A dilute two-dimensional Bose gas with two repulsive steps

Spinless bosons fill the plane, with ħ = mass = 1 and a pair potential v(r) that is 36 up to r = 0.7, 25 up to r = 1 and 0 beyond. We bound the ground-state energy per particle, e, in the thermodynamic limit, at the densities n = 0.0001, n = 2×10⁻¹⁰, n = 5×10⁻¹⁹ and n = 2×10⁻⁴².

Bounds on e are rounded outwards (lower ones down, upper ones up), and the gaps between them come from the printed numbers. Each k² is rounded down.

Solve ∇²f = vf outwards, with I₀(κr) and K₀(κr), κ = √v: κ = 6 gives f′/f = 5.225 at r = 0.7 and κ = 5 gives f′/f = 4.515 at r = 1. Matching ln(r/a) gives the scattering length a = exp(−1/4.515) = 0.8013. Energies marked * are in units of the dilute limit, 2πn/|ln na²|.

Dyson's lemma. If −∇²f + vf = k²f has f > 0 and f′ ≥ 0 up to R, then integrating along rays in the other particles' Voronoi cells gives H ≥ k²X/2, where X counts the particles with a neighbour within R. The others form a packing, so their share is at most 2/(√3 nR²) (Thue), and e ≥ k²(1 − share)/2.

From above, take such an f with f′(b) just above 0, scaled to 1 from b on. Its product over pairs has e = (n/2)∫g(v − ½∇²ln f) (Jackson–Feenberg). The bracket is nonnegative, and as f ≤ 1 the pair distribution obeys g ≤ f²/(1 − h)², with h = n∫(1 − f²). So e ≤ e₂/(1 − h)², where e₂ = (n/2)∫(f′² + vf²).

Quantity | n = 0.0001 | n = 2×10⁻¹⁰ | n = 5×10⁻¹⁹ | n = 2×10⁻⁴²
na² | 0.0000642 | 1.28×10⁻¹⁰ | 3.21×10⁻¹⁹ | 1.28×10⁻⁴²
R | 150 | 110000 | 2.1×10⁹ | 1.1×10²¹
k² | 0.0000196 | 1.49×10⁻¹¹ | 2.16×10⁻²⁰ | 3.44×10⁻⁴⁴
packed share | 0.5132 | 0.47715 | 0.5237 | 0.477
e* ≥ | 0.0732 | 0.0705 | 0.0697 | 0.0690
b | 40 | 30000 | 6×10⁸ | 3×10²⁰
h | 0.0670 | 0.0275 | 0.0140 | 0.00601
e₂* | 1.3042 | 1.1060 | 1.0545 | 1.0234
e* ≤ | 1.4983 | 1.1695 | 1.0847 | 1.0359

Cells (Lieb–Yngvason). In Neumann cells of side ℓ, keep a share η of the kinetic energy, with gap Δ = ηπ²/(2ℓ²), and turn the rest into UX, with U = (1 − η)k²/2. In the constant state |0⟩ of p particles, let q be the chance that a pair is within R, and q₀ ≤ 1 its value without walls. Then ⟨X⟩ ≥ x = p(q/q₀)(1 − (1 − q₀)^(p−1)), and counting pairs gives ⟨X²⟩/⟨X⟩ ≤ w = min(p, p(p − 1)q[2 + (p − 2)(4q₀ + (p − 3)q)]/x). Since X ≥ X|0⟩⟨0|X/⟨X⟩, the cell's energy Eₚ is at least the smaller root of E² − (Δ + Uw)E + ΔUx, and E₁ = 0. If Eₚ ≥ μp − c up to a p at which Eₚ ≥ μp, superadditivity extends that to all p, and e ≥ μ − c/(nℓ²). The tables show a few p, and their x, w and Eₚ* use unrounded inputs.

n = 0.0001: ℓ = 140, R = 46, k² = 0.000282 and η = 0.65 give Δ* = 2.51, U* = 0.758 and q = 0.2504. Take μ* = 0.2182.
p | 2 | 3 | 5
x | 0.5008 | 1.248 | 2.987
w | 2.000 | 3.000 | 5.000
Eₚ* | 0.2527 | 0.5628 | 1.093
Eₚ* − μ*p | −0.1837 | −0.0918 | 0.002
The worst of all p ≤ 5 is p = 1, so e* ≥ 0.2182 − 0.2182/1.96, which certifies 0.106.

n = 2×10⁻¹⁰: ℓ = 100000, R = 33000, k² = 1.85×10⁻¹⁰ and η = 0.49 give Δ* = 4.38, U* = 0.855 and q = 0.2522. Take μ* = 0.3172.
p | 2 | 4 | 6
x | 0.5044 | 2.109 | 3.878
w | 2.000 | 4.000 | 6.000
Eₚ* | 0.3279 | 1.196 | 1.912
Eₚ* − μ*p | −0.3065 | −0.0728 | 0.0088
The worst of all p ≤ 6 is p = 1, so e* ≥ 0.3172 − 0.3172/2, which certifies 0.158.

n = 5×10⁻¹⁹: ℓ = 2.1×10⁹, R = 6.9×10⁸, k² = 2.11×10⁻¹⁹ and η = 0.34 give Δ* = 5.16, U* = 0.944 and q = 0.2504. Take μ* = 0.3633.
p | 2 | 4 | 6
x | 0.5008 | 2.101 | 3.871
w | 2.000 | 4.000 | 6.000
Eₚ* | 0.3649 | 1.348 | 2.181
Eₚ* − μ*p | −0.3617 | −0.1052 | 0.0012
The worst of all p ≤ 6 is p = 1, so e* ≥ 0.3633 − 0.3633/2.205, which certifies 0.198.

n = 2×10⁻⁴²: ℓ = 1.2×10²¹, R = 2.9×10²⁰, k² = 5.1×10⁻⁴³ and η = 0.36 give Δ* = 9.47, U* = 1.25 and q = 0.1475. Take μ* = 0.4606.
p | 2 | 6 | 9
x | 0.2951 | 3.074 | 5.807
w | 2.000 | 6.000 | 9.000
Eₚ* | 0.2998 | 2.521 | 4.152
Eₚ* − μ*p | −0.6214 | −0.2426 | 0.0066
The worst of all p ≤ 9 is p = 2, so e* ≥ 0.4606 − 0.6214/2.88, which certifies 0.244.

Result | n = 0.0001 | n = 2×10⁻¹⁰ | n = 5×10⁻¹⁹ | n = 2×10⁻⁴²
e* ≥, cells reoptimized for Temple's Ux(Δ − Uw)/(Δ − Ux) | 0.0812 | 0.125 | 0.170 | 0.226
best gap/upper bound | 93% | 86% | 82% | 76%